Choosing moments to bound the energy of a seven-site piece of the square lattice in the Hubbard model

The sites, with one orbital each, lie on a square grid:

 1   2   3   4   5
     6       7

The six nearest-neighbour bonds are 1–2–3–4–5, 2–6 and 4–7. The Hamiltonian is H = −t Σ hᵢⱼ + U Σ nᵢ↑nᵢ↓, where hᵢⱼ = Σσ (c†ᵢσ cⱼσ + h.c.) hops along a bond. Here t = 1 and U = 12, so energies are in units of t.

E₀ is the lowest energy of this finite lattice model with five electrons. Which of 10 families of constraints raise a lower bound on it most?

Bounds are rounded outwards (lower ones down, upper ones up), and in the table of candidates, shares between 1.5% and 2% are rounded down. Unless stated otherwise, gaps and percentages come from the printed numbers.

The one-electron levels are ±2, ±1.414 and 0 (three times), so five free electrons leave an open shell, with one in the three orbitals at 0, at a total of −6.83. With the interaction, the best determinant found, with Sᶻ = 5/2, gives E₀ ≤ −3.4142, and a Lanczos vector of spin 1/2 over 735 determinants gives E₀ ≤ −3.9347. Their difference, 0.5205, serves as the correlation energy.

A ground state chosen with total Sᶻ = ½ makes the matrix ⟨A†B⟩ positive semidefinite for A, B in any list of operators, and has ⟨A†(Σnᵢ − 5)⟩ = ⟨A†(Sᶻ − ½)⟩ = 0, so the least ⟨H⟩ under these conditions is a lower bound. The first list has 1, cᵢσ, nᵢ, nᵢ↑nᵢ↓, cᵢ↑cᵢ↓, the spins Sᵢ and their adjoints. Operators that lead to an impossible sector are set to annihilate the state. Averaging over the eight permutations of the sites that preserve H leaves 91 unknown moments, and the bound is −6.8285, which up to rounding is no better than dropping the interaction. No state has the optimal moments found. They make site 2 empty, single and double with probabilities p₀ = 0.0005, p₁ = 0.9995 and p₂ = 0.0000, for which Cauchy–Schwarz limits √(⟨h₁₂⟩² + ⟨h₂₃⟩² + ⟨h₂₆⟩²) to √(8p₁)(√p₀ + √p₂) = 0.06, yet they have √(1.207² + 1.000² + 1.207²) = 1.98.

At site 2 the equations of motion are
  [c₂↑, H] = −c₁↑ − c₃↑ − c₆↑ + 12n₂↓c₂↑,
  [n₂↓c₂↑, H] = 12n₂↓c₂↑ − (n₂↓c₁↑ − S⁻₂c₁↓ + c†₁↓c₂↑c₂↓) − (n₂↓c₃↑ − S⁻₂c₃↓ + c†₃↓c₂↑c₂↓) − (n₂↓c₆↑ − S⁻₂c₆↓ + c†₆↓c₂↑c₂↓).
They suggest some of these 10 candidates, each taken together with adjoints, spin-rotated images and i ↔ j:
- Hubbard operators: nᵢ↓cᵢ↑ on the 7 sites
- bond hops: c†ᵢσ cⱼσ′ on the 6 bonds
- spin-dressed electrons: Sᶻᵢcⱼ↑ + S⁻ᵢcⱼ↓ on the 6 bonds
- charge-dressed electrons: nᵢcⱼ↑ on the 6 bonds
- pair-dressed holes: c†ⱼ↓cᵢ↑cᵢ↓ on the 6 bonds
- electron triples: cᵢ↑cᵢ↓cⱼ↑ on the 6 bonds
- distant spin dressings: Sᶻᵢcₖ↑ + S⁻ᵢcₖ↓ on the 7 pairs i, k two bonds apart
- distant hops: c†ᵢσ cₖσ′ on the 7 pairs i, k two bonds apart
- three-site density matrices: ρ ⪰ 0 on the 7 connected triples
- stationarity conditions: ⟨[H, A†B]⟩ = 0, true of any eigenstate, for A and B of the form cᵢ↑ or nᵢ↓cᵢ↑

Each round tries every candidate left. The table gives the share of the remaining gap that it closes, and the best is kept. A row ends when its family is kept. We stop after six rounds. Figures for sets whose bounds aren't printed use unrounded values.

candidate | round 1 | round 2 | round 3 | round 4 | round 5 | round 6
Hubbard operators | 71% | 38% | 11%
bond hops | 67% | 39%
spin-dressed electrons | 0% | 14% | 2% | 16% | 24%
charge-dressed electrons | 13% | 15% | 1% | 13% | 16% | 23%
pair-dressed holes | 52% | 16% | 1% | 7% | 12% | 12%
electron triples | 0% | 5% | 8% | 4% | 5% | 2%
distant spin dressings | 0% | 1% | 0% | 18%
distant hops | 0% | 0.3% | 7% | 5% | 6% | 1.8%
three-site density matrices | 89%
stationarity conditions | 0% | 6% | 7% | 13% | 13% | 5%

round | added | moments | largest block | seconds for the kept set | E₀ ≥ | gap/correlation energy
1 | three-site density matrices | 474 | 9 | 0.5 | −4.2662 | 64%
2 | bond hops | 519 | 16 | 0.6 | −4.1359 | 39%
3 | Hubbard operators | 529 | 16 | 0.6 | −4.1133 | 34%
4 | distant spin dressings | 604 | 16 | 0.7 | −4.0819 | 28%
5 | spin-dressed electrons | 686 | 16 | 0.9 | −4.0463 | 21%
6 | charge-dressed electrons | 785 | 18 | 1.2 | −4.0205 | 16%

The spin-dressed electrons work together with the three-site density matrices: they raise the bound by under 0.001 in round 1, but by 0.045 in round 2. Once the three-site density matrices are in, the gain from Hubbard operators falls from 2.055 to 0.125. Leaving one family out of the final set multiplies its gap by 1.29 (three-site density matrices), 1.01 (bond hops), 1.90 (Hubbard operators), 1.43 (distant spin dressings), 1.44 (spin-dressed electrons) and 1.30 (charge-dressed electrons).

Here are some uncertified moments of the optima found, beside the symmetry-averaged trial state's.

moment | round 1 | round 2 | round 6 | trial state
⟨n₁⟩ | 0.755 | 0.764 | 0.768 | 0.760
⟨n₂⟩ | 0.625 | 0.613 | 0.602 | 0.593
⟨n₃⟩ | 0.727 | 0.719 | 0.723 | 0.774
⟨n₁↑n₁↓⟩ | 0.003 | 0.003 | 0.003 | 0.003
⟨n₂↑n₂↓⟩ | 0.018 | 0.015 | 0.013 | 0.013
⟨n₃↑n₃↓⟩ | 0.010 | 0.006 | 0.005 | 0.004
⟨h₁₂⟩ | 0.829 | 0.794 | 0.782 | 0.822
⟨h₂₃⟩ | 0.828 | 0.777 | 0.696 | 0.568
⟨S₁·S₂⟩ | −0.169 | −0.162 | −0.142 | −0.163
⟨S₂·S₃⟩ | −0.186 | −0.154 | −0.106 | −0.039

The mean occupations per one-electron orbital, each rounded on its own, are:

level | round 1 | round 2 | round 6 | trial state
−2.000 | 1.887 | 1.724 | 1.514 | 1.433
−1.414 | 1.206 | 1.274 | 1.383 | 1.431
0.000 | 0.530 | 0.562 | 0.607 | 0.618
1.414 | 0.211 | 0.188 | 0.172 | 0.171
2.000 | 0.105 | 0.128 | 0.110 | 0.112

With the multipliers checked in interval arithmetic, the families kept give −4.0205 ≤ E₀ ≤ −3.9347. For other values of U, here is the bracket with the first list and Hubbard operators, and the share of it that one more family closes.

U | −8 | −2 | 1 | 2 | 4 | 8 | 16
E₀ ≤ | −19.282 | −9.145 | −6.049 | −5.471 | −4.754 | −4.170 | −3.810
E₀ ≥ | −20.258 | −9.383 | −6.110 | −5.656 | −5.155 | −4.876 | −4.715
bond hops | 22% | 4% | 0% | 4% | 15% | 25% | 20%
spin-dressed electrons | 22% | 10% | 24% | 33% | 46% | 67% | 74%
charge-dressed electrons | 42% | 21% | 10% | 12% | 26% | 52% | 62%
pair-dressed holes | 41% | 29% | 21% | 22% | 21% | 24% | 10%
electron triples | 0% | 0% | 0% | 0% | 0% | 0% | 0%
distant spin dressings | 6% | 9% | 35% | 39% | 35% | 25% | 14%
distant hops | 0% | 0% | 0% | 0% | 0.1% | 2% | 1%
three-site density matrices | 77% | 52% | 20% | 32% | 43% | 67% | 79%
stationarity conditions | 5% | 2% | 1% | 4% | 11% | 27% | 21%